Anisotropic two-mode Rabi model: which of two sectors lies lower

A doublet (σz = ±1, σ₊ = σ₋† = |↑⟩⟨↓|) couples to untruncated oscillators a and b. In units of a's quantum,
H = a†a + b†b + 0.5σz + 0.6(abσ₊ + a†b†σ₋) + 0.1(a†b†σ₊ + abσ₋).
E₁ is the lowest energy among the states that H connects to |0,0,↓⟩ (no quanta in a, none in b), and E₂ the same for |0,0,↑⟩. Enclose E₂ − E₁.

Bounds are rounded outwards (lower ones down, upper ones up), and pivots are rounded down. Gaps come from the printed numbers.

First sector. abσ₊ annihilates |0,0,↓⟩, and a†b†σ₊ and a†b†σ₋ alternately generate |0,0,↓⟩, |1,1,↑⟩, |2,2,↓⟩, |3,3,↑⟩, |4,4,↓⟩, …. In this chain d(n) = ⟨n|H|n⟩ and β(n) = ⟨n−1|H|n⟩², counting sites from 0.
|2j,2j,↓⟩: d(2j) = 2j + 2j − 0.5 = 4j − 0.5, β(2j) = 0.36(2j)².
|2j+1,2j+1,↑⟩: d(2j+1) = (2j+1) + (2j+1) + 0.5 = 4j + 2.5, β(2j+1) = 0.01(2j+1)².
Thus d = −0.5, 2.5, 3.5, 6.5, 7.5, 10.5, 11.5, 14.5, … and β = 0, 0.01, 1.44, 0.09, 5.76, 0.25, 12.96, 0.49, ….

Second sector. abσ₋ annihilates |0,0,↑⟩, and a†b†σ₋ and a†b†σ₊ alternately generate |0,0,↑⟩, |1,1,↓⟩, |2,2,↑⟩, |3,3,↓⟩, |4,4,↑⟩, ….
|2j,2j,↑⟩: d(2j) = 2j + 2j + 0.5 = 4j + 0.5, β(2j) = 0.01(2j)².
|2j+1,2j+1,↓⟩: d(2j+1) = (2j+1) + (2j+1) − 0.5 = 4j + 1.5, β(2j+1) = 0.36(2j+1)².
Thus d = 0.5, 1.5, 4.5, 5.5, 8.5, 9.5, 12.5, 13.5, … and β = 0, 0.36, 0.04, 3.24, 0.16, 9, 0.36, 17.64, ….

In the first sector, ψ = (20, −1) has Σψ² = 401 and Σdψ² = −200 + 2.5 = −197.5, and the links subtract 2(20√0.01) ≥ 4, so ⟨H⟩ ≤ (−197.5 − 4)/401 ≤ −0.502. For any weight q > 0, a link can lower the energy by at most qψ(n)² + (β/q)ψ(n−1)², by a completed square. So H ≥ diag R, with R(n) = d(n) − q(n) − β(n+1)/q(n+1) and q(0) = 0. In the second sector, q(2j) = 1.6(2j) and q(2j+1) = 1.6(2j+1) give
R(2j) = 4j + 0.5 − 1.6(2j) − 0.225(2j+1) = 0.35j + 0.275,
R(2j+1) = 4j + 1.5 − 1.6(2j+1) − 0.00625(2j+2) = 0.7875j − 0.1125.
Beyond site 3, R(n) ≥ R(4) = 0.975 ≥ x = 0.216, so there the pivots of H − x, eliminated inwards by p(n) = d(n) − x − β(n+1)/p(n+1), are at least q(n). From q(4) = 6.4, rounding down:
p(3): 5.284 − 0.16/6.4 → 5.259
p(2): 4.284 − 3.24/5.259 → 3.667
p(1): 1.284 − 0.04/3.667 → 1.273
p(0): 0.284 − 0.36/1.273 → 0.001
All are positive, so E₂ ≥ 0.216 > −0.502 ≥ E₁.

Conversely, for E₂, ψ = (50, −24, 1) has Σψ² = 3077 and Σdψ² = 1250 + 864 + 4.5 = 2118.5, and the links subtract 2(1200√0.36 + 24√0.04) ≥ 1449.6, so ⟨H⟩ ≤ (2118.5 − 1449.6)/3077 ≤ 0.218. For E₁, q(2j) = 1.6(2j) and q(2j+1) = 1.6(2j+1) give
R(2j) = 4j − 0.5 − 1.6(2j) − 0.00625(2j+1) = 0.7875j − 0.50625,
R(2j+1) = 4j + 2.5 − 1.6(2j+1) − 0.225(2j+2) = 0.35j + 0.45.
Beyond site 3, R(n) ≥ R(4) = 1.06875 ≥ x = −0.505, and from q(4) = 6.4:
p(3): 7.005 − 5.76/6.4 → 6.105
p(2): 4.005 − 0.09/6.105 → 3.99
p(1): 3.005 − 1.44/3.99 → 2.644
p(0): 0.005 − 0.01/2.644 → 0.001
Hence 0.718 ≤ E₂ − E₁ ≤ 0.218 + 0.505 = 0.723.

With more digits, and the two gaps' sum relative to the splitting of about 0.721:
last site kept | E₁ | E₂ | both gaps/splitting | decided | time
1 | [−0.50392, −0.50332] | [0.2167, 0.2190] | 0.0040 | yes | 7 ms
2 | [−0.5037844, −0.5037819] | [0.21696, 0.21729] | 4.6e-4 | yes | 9 ms
3 | [−0.50378388, −0.50378362] | [0.2170011, 0.2170028] | 2.7e-6 | yes | 8 ms
So 0.7207847 ≤ E₂ − E₁ ≤ 0.7207867 from the last row, against 1 without the coupling. The last row's upper states have ⟨a†a⟩ ≈ 0.00169, ⟨b†b⟩ ≈ 0.00169 and ⟨σz⟩ ≈ −0.997, against ⟨a†a⟩ ≈ 0.183, ⟨b†b⟩ ≈ 0.183 and ⟨σz⟩ ≈ 0.636 (uncertified).

With the couplings scaled by λ:
λ | E₂ − E₁
0.25 | [0.978, 0.979]
0.5 | [0.917, 0.918]
0.75 | [0.828, 0.829]
1 | [0.720, 0.721]
1.25 | [0.600, 0.601]
1.5 | [0.473, 0.474]
2 | [0.205, 0.206]